Ising model on the centred rectangular lattice, with J₁, J₃, J₄, J₅, J₆ and J₇

The infinite centred rectangular lattice consists of the integer points (x, y) with x + y even, with metric R² = x² + 2y². Each site has a spin σ = ±1, and H = Σ J σᵢσⱼ, counting each pair once, with couplings labelled by symmetry class.

class | R² | example | pairs per site
1 | 3 | (0,0) to (1,1) | 2
3 | 8 | (0,0) to (0,2) | 1
4 | 11 | (0,0) to (3,1) | 2
5 | 12 | (0,0) to (2,2) | 2
6 | 16 | (0,0) to (4,0) | 1
7 | 19 | (0,0) to (1,3) | 2

Bound the ground-state energy per site, E₀, for (J₁, J₃, J₄, J₅, J₆, J₇) = (−3, −1, 2, 2, −1, −1), (−5, 1, 1, 2, 1, −1), (−5, 1, −1, 3, 4, 4) and (3, 2, 1, 1, 1, −1).

With spatial averages C = ⟨σᵢσⱼ⟩, the energy per site is E = 2J₁C₁ + J₃C₃ + 2J₄C₄ + 2J₅C₅ + J₆C₆ + 2J₇C₇. An inequality that holds in every state of a small cluster can be averaged over all the cluster's symmetry images. That makes it a linear constraint on these moments in any configuration, periodic or not. Below, a, b, c, … are the values on a cluster's sites, in order, and brackets give the classes of their pairs. Each step adds a constraint that the last optimum violates, and minimizes E again. The steps were picked from a wider search, with the final certificate known.

For (−3, −1, 2, 2, −1, −1), E = −6C₁ − C₃ + 4C₄ + 4C₅ − C₆ − 2C₇. Term by term, E ≥ −18 at the moments (C₁, C₃, C₄, C₅, C₆, C₇) = (1, 1, −1, −1, 1, 1).
On the triangle a (0,−2), b (2,0), c (1,1) [bc in class 1; ab in 5; ac in 7], ⟨(a+b−c)²⟩ = 3 − 2C₁ + 2C₅ − 2C₇ ≥ 1, as the sum is odd, so L₁ = 1 − C₁ + C₅ − C₇ ≥ 0. It was −2 at the last optimum; now linear programming gives E ≥ −14 at (1, 1, −1, −1, 1, −1).
On the triangle a (0,−2), b (0,0), c (1,1) [bc in 1; ab in 3; ac in 7], (a−b+c)² ≥ 1 gives L₂ = 1 − C₁ − C₃ + C₇ ≥ 0. It was −2; now E ≥ −12 at (1, −1, −1, −1, 1, −1).
On (0,0), (4,0), (1,1) [ac in 1; bc in 4; ab in 6], (b+c−a)² ≥ 1 gives L₃ = 1 − C₁ + C₄ − C₆ ≥ 0. It was −2; now E ≥ −10 at (1, −1, −1, −1, −1, −1).
On (0,0), (3,1), (0,2) [ac in 3; ab, bc in 4], (a+b+c)² ≥ 1 gives L₄ = 1 + C₃ + 2C₄ ≥ 0. It was −2; now E ≥ −9 at (0, 1, −1, −1, 0, 0).
On (1,−1), (0,0), (3,1) [ab in 1; bc in 4; ac in 5], (a+b+c)² ≥ 1 gives L₅ = 1 + C₁ + C₄ + C₅ ≥ 0. It was −1; now E ≥ −26/3 at (1/3, 1, −1, −1/3, −1/3, 1/3).
The certificate is E + 26/3 = (11/3)L₁ + (5/3)L₂ + L₃ + (2/3)L₄ + (1/3)L₅ + (4/3)(1 + C₄), in which no term is negative. From above, a search of periodic cells suggests σ = −1 only where x ≡ 0, 1, 2 mod 6 (6-site cell). Per cell 4 of 12, 0 of 6, 12 of 12, 8 of 12, 4 of 6 and 4 of 12 pairs are antiparallel, which matches the optimum, so E₀ = −26/3.
Relative to the ordering energy (a uniformly random configuration’s energy minus this one’s), 26/3, the gap went 108%, 62%, 38%, 15%, 3.8%, 0, and dropping one constraint reopens it to 85% (L₁), 38% (L₂), 15% (L₃), 15% (L₄) or 3.8% (L₅). For general couplings the multipliers are (2J₅ + J₆ − 2J₁ − 2J₇)/3 on L₁, (2J₅ + J₆ + 4J₇ − 2J₁)/3 on L₂, −J₆ on L₃, (3J₃ + 2J₅ + J₆ + 4J₇ − 2J₁)/3 on L₄, (2J₁ + 4J₅ − J₆ + 2J₇)/3 on L₅ and (2J₁ − 6J₃ + 6J₄ − 8J₅ + 2J₆ − 10J₇)/3 on (1 + C₄). Varying J₅ alone, the proof holds for 7/4 ≤ J₅ ≤ 5/2.

For (−5, 1, 1, 2, 1, −1), E = −10C₁ + C₃ + 2C₄ + 4C₅ + C₆ − 2C₇. With L₁ to L₅, E ≥ −14 at (1, −1, 0, −1, −1, −1).
On (0,0), (1,1), (2,2) [ab, bc in 1; ac in 5], (a−b+c)² ≥ 1 gives L₆ = 1 − 2C₁ + C₅ ≥ 0. It was −2; now E ≥ −10 at (1, −1, 0, 1, −1, 1).
On (0,0), (3,1), (1,3) [ab in 4; bc in 5; ac in 7], (a+b−c)² ≥ 1 gives L₇ = 1 + C₄ − C₅ − C₇ ≥ 0. It was −1; now E ≥ −26/3 at (2/3, −1, 0, 1/3, −1, 2/3).
On (−2,0), (2,0), (0,2) [ac, bc in 5; ab in 6], (a+b−c)² ≥ 1 gives L₈ = 1 − 2C₅ + C₆ ≥ 0. It was −2/3; now E ≥ −8 at (2/3, −1, 0, 1/3, −1/3, 2/3).
On a (1,−1), b (−2,0), c (0,0), d (2,0), e (1,1), f (0,2) [ac, ad, ce, de, ef in 1; bc, cd in a further class 2, with R² = 4; ae, cf in 3; ab, be in 4; bf, df in 5; bd in 6; af in 7], ⟨(2a+b−c−d+e−f)²⟩ = 9 − 14C₁ + 6C₃ + 6C₄ − 2C₆ − 4C₇ ≥ 1, so L₉ = 4 − 7C₁ + 3C₃ + 3C₄ − C₆ − 2C₇ ≥ 0. It was −14/3; now E ≥ −70/9 at (4/9, 1/3, −2/3, −1/9, −1, 4/9).
On the sites of L₈, (a+b+c)² ≥ 1 gives L₁₀ = 1 + 2C₅ + C₆ ≥ 0. It was −2/9; now E ≥ −23/3 at (1/2, 1/3, −1/2, 0, −1, 1/2).
On a (1,−1), b (0,0), c (2,0), d (−1,1), e (1,1), f (3,1), g (0,2), k (2,2) [ab, ac, bd, be, ce, cf, dg, eg, ek, fk in 1; bc, de, ef, gk in 2; ae, bg, ck in 3; bf, cd, dk, fg in 4; ad, af, bk, cg in 5; df in 6; ag, ak in 7], ⟨(b+c+d+f+g+k−2a−e)²⟩ = 11 − 8C₁ + 8C₃ + 8C₄ − 4C₅ + 2C₆ − 8C₇ ≥ 1, so L₁₁ = 5 − 4C₁ + 4C₃ + 4C₄ − 2C₅ + C₆ − 4C₇ ≥ 0. It was −2/3; now E ≥ −15/2 at (1/2, 1/2, −3/4, 0, −1, 1/4).
The certificate is E + 15/2 = (9/2)L₆ + L₇ + (1/2)L₁₀ + (1/4)L₁₁ + (1/4)(1 + C₆). Take σ = −1 only at (−2,0), (0,0), (−1,1), (1,1), (0,2), (2,2), (−1,3), (1,3), with periods (0,4), (8,0) (16-site cell). Per cell 8 of 32, 4 of 16, 24 of 32, 16 of 32, 16 of 16 and 8 of 32 pairs are antiparallel, and the moments are (1/2, 1/2, −1/2, 0, −1, 1/2), so E₀ = −15/2.
Relative to the ordering energy, 15/2, the gap went 87%, 33%, 16%, 6.7%, 3.7%, 2.2%, 0, and dropping one constraint reopens it to 29% (L₆), 6.7% (L₇), 2.2% (L₁₀) or 2.2% (L₁₁). The simpler choice of σ = −1 only where 3x − y ≡ 0, 2, 4, 6, 8, 10 mod 24 (12-site cell) has moments (1/2, 2/3, −1/2, 0, −1, 1/2), so the certificate's nonzero term is L₁₁ = 2/3, and it lies (1/4)·(2/3) = 1/6 above the lower bound.

For (−5, 1, −1, 3, 4, 4), E = −10C₁ + C₃ − 2C₄ + 6C₅ + 4C₆ + 8C₇. With L₁ to L₁₁, E ≥ −20 at (1/2, −1, 1, 0, −1, −1).
On the sites of L₃, (a+b−c)² ≥ 1 gives L₁₂ = 1 − C₁ − C₄ + C₆ ≥ 0. It was −3/2; now E ≥ −83/5 at (2/5, −1, 0, −1/5, −3/5, −1).
On the sites of L₇, (a+b+c)² ≥ 1 gives L₁₃ = 1 + C₄ + C₅ + C₇ ≥ 0. It was −1/5; now E ≥ −49/3 at (1/3, −1, 1/3, −1/3, −1/3, −1).
On (0,0), (1,1), (0,2) [ab, bc in 1; ac in 3], (a−b+c)² ≥ 1 gives L₁₄ = 1 − 2C₁ + C₃ ≥ 0. It was −2/3; now E ≥ −47/3 at (1/3, −1/3, 1/3, −1/3, −1/3, −1).
On a (2,0), b (−2,0), c (−1,3), d (0,0), e (1,3) [ab in 6; bc, cd, de, ea in 7], one of a ≠ b, b ≠ c, c ≠ d, d ≠ e, e ≠ a must fail. Their failure rates obey (1 + C₆)/2 + 4(1 + C₇)/2 ≥ 1, or L₁₅ = 3 + C₆ + 4C₇ ≥ 0. It was −4/3; now E ≥ −69/5 at (1/5, −3/5, 1, −3/5, 1/5, −4/5).
On the sites of L₁, (a+b+c)² ≥ 1 gives L₁₆ = 1 + C₁ + C₅ + C₇ ≥ 0. It was −1/5; now E ≥ −27/2 at (1/4, −1/2, 3/4, −1/2, 0, −3/4).
On a (1,−1), b (−2,0), c (2,0), d (1,1), e (0,2) [ac, cd, de in 1; ad in 3; ab, bd in 4; be, ce in 5; bc in 6; ae in 7], ⟨(b+c+e−a−d)²⟩ = 5 − 6C₁ + 2C₃ − 4C₄ + 4C₅ + 2C₆ − 2C₇ ≥ 1, so L₁₇ = 2 − 3C₁ + C₃ − 2C₄ + 2C₅ + C₆ − C₇ ≥ 0. It was −1; now E ≥ −51/4 at (3/8, −1/4, 1/8, −1/4, −1/2, −5/8).
On a (−2,0), b (0,0), c (2,0), d (−1,1), e (1,1), f (0,2), add these lines, whose means follow the arrows:
  −2(ad + ce + df + ef) → −8C₁
  −2(ae + cd) → −4C₄
  2(af + cf) → 4C₅
  3ac → 3C₆
  2de − (ab + bc) → 0, in class 2
Over 2⁶ states the least sum is −5, so L₁₈ = 5 − 8C₁ − 4C₄ + 4C₅ + 3C₆ ≥ 0. It was −1; now E ≥ −25/2 at (1/4, −1/2, 1/4, −1/2, 0, −3/4).
The certificate is E + 25/2 = (9/4)L₆ + (5/8)L₁₀ + L₁₄ + (15/8)L₁₅ + (1/2)L₁₆ + (1/2)L₁₈. Take σ = −1 only where x + 3y ≡ 0, 2, 4, 6 mod 16 (8-site cell). Per cell 6 of 16, 6 of 8, 6 of 16, 12 of 16, 4 of 8 and 14 of 16 pairs are antiparallel, which matches the optimum, so E₀ = −25/2.
Relative to the ordering energy, 25/2, the gap went 60%, 33%, 31%, 25%, 10%, 8.0%, 2.0%, 0, and dropping one constraint reopens it to 2.0% (L₆), 2.0% (L₁₄), 17% (L₁₅) or 2.0% (L₁₈). Dropping just L₁₀ or L₁₆ costs nothing. As C₁ = 1/4 − (3/8)L₆ + (1/16)L₁₀ − (1/16)L₁₅ + (1/4)L₁₆, any configuration within ε of E₀ has 1/4 − (1/6)ε ≤ C₁ ≤ 1/4 + (1/2)ε.

For (3, 2, 1, 1, 1, −1), E = 6C₁ + 2C₃ + 2C₄ + 2C₅ + C₆ − 2C₇. With L₁ to L₁₈, E ≥ −11 at (−1, −1, 0, 0, −1, 1).
On the sites of L₁₄, (a+b+c)² ≥ 1 gives L₁₉ = 1 + 2C₁ + C₃ ≥ 0. It was −2; now E ≥ −7 at (−1, 1, 0, 0, −1, 1).
On the sites of L₂, (b+c−a)² ≥ 1 gives L₂₀ = 1 + C₁ − C₃ − C₇ ≥ 0. It was −2; now E ≥ −19/3 at (−1/3, −1/3, −1/3, −1/3, −1/3, 1).
On a (2,0), b (1,3), c (0,0), d (−1,3), e (−2,0) [ea in 6; ab, bc, cd, de in 7], one of a = b, b = c, c = d, d = e, e ≠ a must fail. Their failure rates obey 4(1 − C₇)/2 + (1 + C₆)/2 ≥ 1, or L₂₁ = 3 + C₆ − 4C₇ ≥ 0. It was −4/3; now E ≥ −6 at (−1/2, 0, −1/2, 0, −1, 1/2).
On a (1,−1), b (−2,0), c (0,0), d (2,0), e (−1,1), f (3,1), add:
  2(ac + ad + ce + df) → 8C₁
  2(cf + de) → 4C₄
  2(ae + af) → 4C₅
  2ef + bd → 3C₆
  cd − bc → 0, in class 2
Over 2⁶ states the least sum is −5, so L₂₂ = 5 + 8C₁ + 4C₄ + 4C₅ + 3C₆ ≥ 0. It was −4; now E ≥ −11/2 at (−1/4, −1/2, −1/4, −1/2, 0, 3/4).
The certificate is E + 11/2 = (1/4)L₁ + (1/8)L₄ + L₅ + (15/8)L₁₉ + (7/16)L₂₁ + (3/16)L₂₂. Take σ = −1 only where 3x − y ≡ 0, 2, 6, 12 mod 16 (8-site cell). Per cell 10 of 16, 6 of 8, 10 of 16, 12 of 16, 4 of 8 and 2 of 16 pairs are antiparallel, which matches the optimum, so E₀ = −11/2.
Relative to the ordering energy, 11/2, the gap went 100%, 27%, 15%, 9.1%, 0, and dropping one constraint reopens it to 0.61% (L₄), 4.5% (L₅), 64% (L₁₉), 7.1% (L₂₁) or 9.1% (L₂₂). Dropping just L₁ costs nothing. For general couplings the multipliers are (3J₃ + 6J₅ + 2J₆ + J₇ − 3J₁ − 3J₄)/4 on L₁, (3J₃ + 5J₄ + 2J₆ + J₇ − 3J₁ − 2J₅)/8 on L₄, J₁ − J₃ + J₄ − 2J₆ − J₇ on L₅, (3J₁ + 5J₃ − 5J₄ + 2J₅ − 2J₆ − J₇)/8 on L₁₉, (3J₁ − 3J₃ + 3J₄ − 6J₅ − 2J₆ − 9J₇)/16 on L₂₁ and (J₃ + 2J₅ + 6J₆ + 3J₇ − J₁ − J₄)/16 on L₂₂. Varying J₇ alone, the proof holds for −2 ≤ J₇ ≤ −2/9. Below −2 the structure is beaten by σ = +1 only where y ≡ 0 mod 3 (3-site cell), with moments (−1/3, −1/3, −1/3, −1/3, 1, 1).

The searches whose results were kept took 0.1 s, with candidate clusters and inequalities already listed.